The saturation field of a spin-(½, 1, ½) Heisenberg strip with three sites, two triangles and one square per cell

Each cell n ∈ ℤ has spins aₙ, bₙ and cₙ of lengths ½, 1 and ½ (ħ = 1), and

H = H₀ − h Sᶻ_total, with H₀ = Σₙ [aₙ·bₙ + aₙ·cₙ + cₙ·aₙ₊₂ + aₙ·bₙ₊₁ + bₙ·aₙ₊₁ + bₙ·bₙ₊₁].

Bracket h_sat, the least h at which the polarized state is a ground state.

Upper bounds are rounded up.

The polarized state has ⟨H₀⟩ = 3 × 1/2 + 2 × 1/4 + 1 = 3 per cell. A magnon (one spin lowered by a step) of momentum k costs an eigenvalue of h + T, where the Hermitian matrix T has

T_aa = −4, T_bb = −3.5 + 2 cos k, T_cc = −1, T_ab = √2 (0.5 + cos k), T_ac = 0.5 (1 + e^(−2ik)), T_bc = 0.

With u = cos k, det(h + T) = h³ + 2uh² − 8.5h² − 3u²h − 12uh + 21h − 2u³ + 5.5u² + 10u − 13.5. This is h(h² − 6.5h + 6) at k = 0 and (h − 4)(h² − 6.5h + 4) at k = π. Over all k, the largest root in h occurs at k = π. Below it a magnon lowers the energy, so h_sat ≥ h₁ = (13 + √105)/4 ≈ 5.811738.

For each spin let ν = s − Sᶻ and β = S⁺/√(2s). Then, summing the quadratic form over sites, H = const + β†(h + T)β + V, with

V = Σₙ [ν(aₙ)ν(bₙ) + ν(aₙ)ν(cₙ) + ν(cₙ)ν(aₙ₊₂) + ν(aₙ)ν(bₙ₊₁) + ν(bₙ)ν(aₙ₊₁) + ν(bₙ)ν(bₙ₊₁) + (h − 3.5) ν(bₙ)(ν(bₙ) − 1)/2].

Every part is nonnegative at h₁, so h_sat = h₁ exactly.

For comparison, H is the sum of the translates of

K = (1/2) (a₂·b₂ + a₃·b₃) + a₂·c₂ + c₁·a₃ + a₂·b₃ + b₂·a₃ + b₂·b₃ − h[(1/2) (aᶻ₂ + aᶻ₃ + bᶻ₂ + bᶻ₃ + cᶻ₁ + cᶻ₂)],

whose polarized state lies below all its states with 1, 2, 3 and 4 magnons beyond h ≈ 5.81174, 5.091, 4.260 and 3.361 respectively (no larger number needs more than the highest of these), so h_sat ≤ 5.81174.

With coupling g on bₙ·bₙ₊₁, the cluster b₁…c₃ confirms each h₁ as h_sat to 0.00001:

g | h₁ | reached at
−1 | (13 + √73)/4 ≈ 5.3860 | k = 0
0.25 | (13 + √73)/4 ≈ 5.3860 | k = 0
0.5 | (13 + √73)/4 ≈ 5.3860 | k = 0
1.5 | 7.6432 | k = π
2 | 9.5913 | k = π
3 | 13.5528 | k = π